Weighted cluster bounds for the attractive Hubbard model on the square lattice at n = 1

Spin-½ electrons move on an infinite two-dimensional lattice. The bond vectors, in the lattice basis, are (1,0), (0,1). Each site has four bonds.

  H = −Σ_bonds t T_ij + Σ_sites (U/2) q_i²,

with T_ij = Σ_σ (c†_iσ c_jσ + h.c.) and q_i = n_i − 1. Here t = 1 and U = −2. There is n = 1 electron per site, and e is the ground-state energy per site. How well do clusters of 2 to 8 sites, and stars, bound e from below?

Bounds are rounded outwards (lower ones down, upper ones up), and levels are rounded down unless marked “about”. Unless stated otherwise, gaps and percentages come from the printed numbers.

Single bonds. Sharing each site's terms equally among its bonds writes H as a sum of two-site operators h.
  2 per cell: h = −T_12 − 0.25(q_1² + q_2²). Its covalent and even ionic singlets form [[0, −2], [−2, −0.5]]. With N = 0 to 4 electrons the lowest levels are −0.5, −1.25, −0.25 − 0.25√65 ≥ −2.2656, −1.25 and −0.5.
The minima add, so e ≥ 2 × (−2.2656) = −4.5312.

Stars. Give each site its own terms and half of each of its bonds. Its neighbours then enter through a single orbital 2, with hopping ½√(Σt²).
  Σt² = 4 × 1², so h = −T_12 − q_1², with lowest levels −1, −0.5 − 0.5√5 ≥ −1.6181, −0.5 − 0.5√17 ≥ −2.5616, −0.5 − 0.5√5 ≥ −1.6181 and −1 for N = 0 to 4.
So e ≥ −2.5616.

Upper bounds come from trial states. Uncorrelated sites, filled at random so as to minimize just the on-site terms, have energy −1. A BCS state (on-site pair amplitudes up to 0.19) gives e ≤ −2.1387. Separate strips holding 7/8 of the bonds, in matrix-product states of bond dimension 50, give e ≤ −2.0104. A gap is the distance from a lower bound to −2.1387, relative to the energy −1 + 2.1387 = 1.1387 gained over the uncorrelated sites.

Anderson's clusters. Averaging a ground state over the lattice's symmetries keeps its energy and gives equivalent terms equal means. So if a cluster operator h has the same total coefficient, for each type of term, as one cell of H, then e = ⟨h⟩, which is at least the lowest level λ of h over all sectors of particle number and Sᶻ. Particle–hole symmetry makes a chemical potential unnecessary. A cluster's means refer to the lowest state of h, or to a mixture if there are several. The table gives the lower bound on e when each total is shared equally, and when the shares are optimized. Sites are named by position, so 10 is the site at (1,0).
row | sites | shape | bonds | largest sector | equal weights | optimized | gap | seconds
(a) | 00 01 10 | path | 2 | 9 | −3.4383 | −3.3723 | 108% | <0.1
(b) | 00 01 10 11 | 4-ring | 4 | 36 | −2.6705 | −2.6705 | 47% | <0.1
(c) | 00 01 02 11 | star | 3 | 36 | −2.9949 | −2.8630 | 64% | <0.1
(d) | 00 01 02 10 11 | 4-ring, one dangling site | 5 | 100 | −2.8288 | −2.6273 | 43% | 0.1
(e) | 01 10 11 12 21 | star | 4 | 100 | −2.7390 | −2.5616 | 37% | <0.1
(f) | 00 01 02 10 11 12 | two 4-rings | 7 | 400 | −2.7364 | −2.5970 | 40% | 0.2
(g) | 01 02 10 11 12 21 | 4-ring, two dangling sites | 6 | 400 | −2.7297 | −2.5616 | 37% | 0.5
(h) | 00 01 02 10 11 12 21 | two 4-rings, one dangling site | 8 | 1225 | −2.7209 | −2.5559 | 37% | 0.9
(i) | 00 01 02 10 11 12 20 21 | three 4-rings | 10 | 4900 | −2.5899 | −2.4673 | 29% | 8
(j) | 01 02 10 11 12 13 21 22 | two 4-rings, two dangling sites | 9 | 4900 | −2.7725 | −2.5439 | 36% | 4
With equal weights (d), (e), (f), (g), (h) and (j) each lose to some smaller cluster. Optimized, (e) with 5 sites beats every equal-weight row. At equal size, optimized (e) beats (d) and (g) beats (f) despite having fewer bonds.

Number the sites as listed, from 1. Row (a) has bonds 12 13. Its optimized weights round to
  h = −2(T_12 + T_13)/2 − q_1².
With 0, 1, 2, … electrons the lowest levels are about −1.00, −2.00, −3.372, −3.372, −3.372, −2.00, −1.00. The proved minimum gives e ≥ −3.3723.

Row (d) has bonds 12 14 23 25 45. Its optimized weights round to
  h = −1.02(T_12 + T_25)/2 − 0.89(T_14 + T_45)/2 − 0.09 T_23 − 0.15(q_1² + q_5²)/2 − 0.55 q_2² + 0.04 q_3² − 0.34 q_4².
The levels are about −1.00, −1.72, −2.56, −2.617, −2.627, −2.629, −2.627, −2.617, −2.56, −1.72, −1.00. The proved minimum gives e ≥ −2.6290. A separate certificate, not shown, has less rounded coefficients, and its own minimum over all particle numbers gives −2.6273.

Row (e) has bonds 13 23 34 35. Its optimized weights round to
  h = −2(T_13 + T_23 + T_34 + T_35)/4 − q_3².
The levels are about −1.00, −1.62, −2.562, −2.562, −2.562, −2.562, −2.562, −2.562, −2.562, −1.62, −1.00. The proved minimum gives e ≥ −2.5616.

Row (j) has bonds 12 14 25 34 45 47 56 58 78. In its certificate, h is the sum over rows of the coefficient times the average of the operators.
operators | equal share | mean at equal shares (uncertified) | optimized coefficient, rounded
T_ij, total −2:
  T_12, T_78 | 2/9 | 1.56 | −0.22
  T_14, T_25, T_47, T_58 | 4/9 | 0.78 | −1
  T_34, T_56 | 2/9 | 1.56 | −0.28
  T_45 | 1/9 | 0.41 | −0.5
q_i², total −1:
  q_1², q_2², q_7², q_8² | 1/2 | 0.60 | −0.29
  q_3², q_6² | 1/4 | 0.63 | −0.02
  q_4², q_5² | 1/4 | 0.57 | −0.69
The levels are about −1.00, −1.48, −2.14, −2.22, −2.34, −2.41, −2.511, −2.522, −2.544, −2.522, −2.511, −2.41, −2.34, −2.22, −2.14, −1.48, −1.00. The proved minimum gives e ≥ −2.5439. Equal weights let ⟨T_34⟩ exceed ⟨T_45⟩ by 1.15, and the optimum brings both to about 0.98.

Reweighting (j) gains 0.2286, or 36% of its gap at equal weights. By the unrounded bounds of separate runs, reweighting only T_ij gives 80% of that gain and only q_i² gives 3%.

The gap 0.4052 of (j) splits among the terms of H by the difference of their uncertified means:
term | coefficient per site | mean in the bound | in the best trial state | part of the gap
T_ij | −2 | 0.978 | 0.784 | 0.388
q_i² | −1 | 0.588 | 0.571 | 0.017

Result: −2.4673 ≤ e ≤ −2.1387, a gap of 29%. The lower bound comes from row (i), by a separate certificate that is not shown.